11 + 4 unequal charges on the sphere S² with the logarithmic repulsion −ln r

15 classical particles lie on the unit sphere in ℝ³: 11 of kind A with charge q = 1 and 4 of kind B with charge q = 10. A pair at chord distance r has the energy qq′ times −ln r. Enclose the lowest total energy E₀.

Bounds are rounded outwards (lower ones down, upper ones up). Unless stated otherwise, gaps come from the printed bounds, and shares of the gap are rounded so that they add up.

With t = x·y = 1 − r²/2, two unit charges have f(t) = −½ ln(2 − 2t). The zonal polynomials of S² are P₁ = t, P₂ = (3t² − 1)/2, P₃ = (5t³ − 3t)/2, P₄ = (35t⁴ − 30t² + 3)/8, … By the addition theorem, Σ_ij z_i z_j P_k(t_ij) ≥ 0 for any weights z.

First take z = q. Then any h = Σ c_k P_k ≤ f with c₁, c₂, … ≥ 0 gives E₀ ≥ [2601c₀ − 411h(1)]/2, as Σq = 51 and Σq² = 411. That is the Delsarte–Yudin problem for M = 867/137 ≈ 6.328 equal particles. If their low multipoles vanished, a particle's partners would have Σ t^j = M⟨t^j⟩ − 1, with the uniform average ⟨t^j⟩, that is −1, 1.1095, −1, 0.2657, … The best h of degree m touches f at the nodes t of their Gauss or Radau rule, with weights w, and proves 205.5 Σ w f. The table uses the unrounded t and w.
m | t (w) | f(t) | lower bound
1 | −0.188 (5.33) | −0.4326 | −473.7
2 | −1 (1.11), 0.025 (4.22) | −0.6931, −0.3338 | −447.3
3 | −0.911 (1.33), 0.052 (4) | −0.6703, −0.3201 | −445.9

A single h touches f at the same t for all pairs, whatever their charges. Instead give pairs of the kinds a and b their own h_ab = c_ab + Σ G_k[a, b] P_k ≤ f. If the matrices G_k are positive semidefinite, each multipole term T_k = ½ Σ_ij q_i q_j G_k[a_i, a_j] P_k(t_ij) is nonnegative, and E is a constant plus Σ_pairs qq′(f − h_ab) + Σ T_k. A certificate of degree 4, checked in interval arithmetic, is
h_AA = −0.23381 + 0.682 P₁ + 0.3255 P₂ + 0.1907 P₃ + 0.0877 P₄
h_AB = −0.25931 + 0.5772 P₁ + 0.1821 P₂ + 0.041 P₃ − 0.0003 P₄
h_BB = −0.2977 + 0.4886 P₁ + 0.1019 P₂ + 0.0089 P₃ + 0.0001 P₄
The G_k pass an exact positivity test, with determinants 6.5×10⁻⁵, 8.0×10⁻⁶, 1.6×10⁻⁵, 8.7×10⁻⁶. The constant is qq′c_ab for each pair, less ½q² Σ_k G_k[a, a] for each particle:
E₀ ≥ 55 × (−0.23381) + 440 × (−0.25931) + 600 × (−0.2977) − 5.5 × 1.2859 − 200 × 0.5995 = −432.5484.

Semidefinite programs give the best certificates. The middle columns are the dual optimum's nearest shell with at least 0.05 partners, as t (partners), and are uncertified.
degree | A around A | A around B | B around B | lower bound | seconds
1 | 0.124 (10) | −0.068 (11) | −0.303 (3) | −469.8 | 0.04
2 | 0.496 (9.72) | 0.204 (7.65) | −0.207 (2.79) | −440.5 | 0.07
4 | 0.774 (5.38) | 0.275 (7.13) | −0.198 (2.67) | −432.47 | 0.2
5 | 0.808 (4.26) | 0.331 (6.51) | −0.199 (2.58) | −430.98 | 0.2
6 | 0.84 (3.48) | 0.366 (5.85) | −0.198 (2.53) | −430.121 | 0.3
10 | 0.863 (2.57) | 0.406 (5.2) | −0.209 (2.55) | −429.643 | 0.5
18 | 0.863 (2.41) | 0.407 (5.41) | −0.209 (2.43) | −429.637 | 0.8

The best of 800 numerical descents (point group Cs) has its nearest pairs in these ranges (up to four in a row).
pairs | t (partners) | energy of all such pairs
A around A | 0.91 to 0.76 (2.55), 0.69 to 0.65 (0.55), 0.41 to 0.4 (1.09), 0.18 to 0.12 (0.55) | −6.9717
A around B | 0.46 to 0.39 (4.75), 0.24 (0.25), 0.16 to 0.11 (1), 0.04 (0.5) | −137.2472
B around B | −0.21 to −0.24 (2.5), −0.77 (0.5) | −285.2287
So −429.637 ≤ E₀ ≤ −429.447. Relative to the correlation energy (the 218.0 saved over random positions), the gap is 7.5% with a single h of degree 3, and with matrices 19% at degree 1, 5.1% at 2, 1.4% at 4, 0.70% at 5, 0.31% at 6, 0.090% at 10 and 0.087% at 18.

From unrounded values, the last gap comes from f − h on AB pairs (25%), f − h on AA pairs (21%), T₉ (14%), T₁₀ (9%) and other terms, each no larger (31% in all). In the degree-18 certificate, the top eigenvectors of G₁, G₂, …, times the charges, weight a B 8.21, 5.2, 1.92, −0.64, −1.82, −1.51, −0.19, 1.26 times as much as an A, against the charge ratio 10.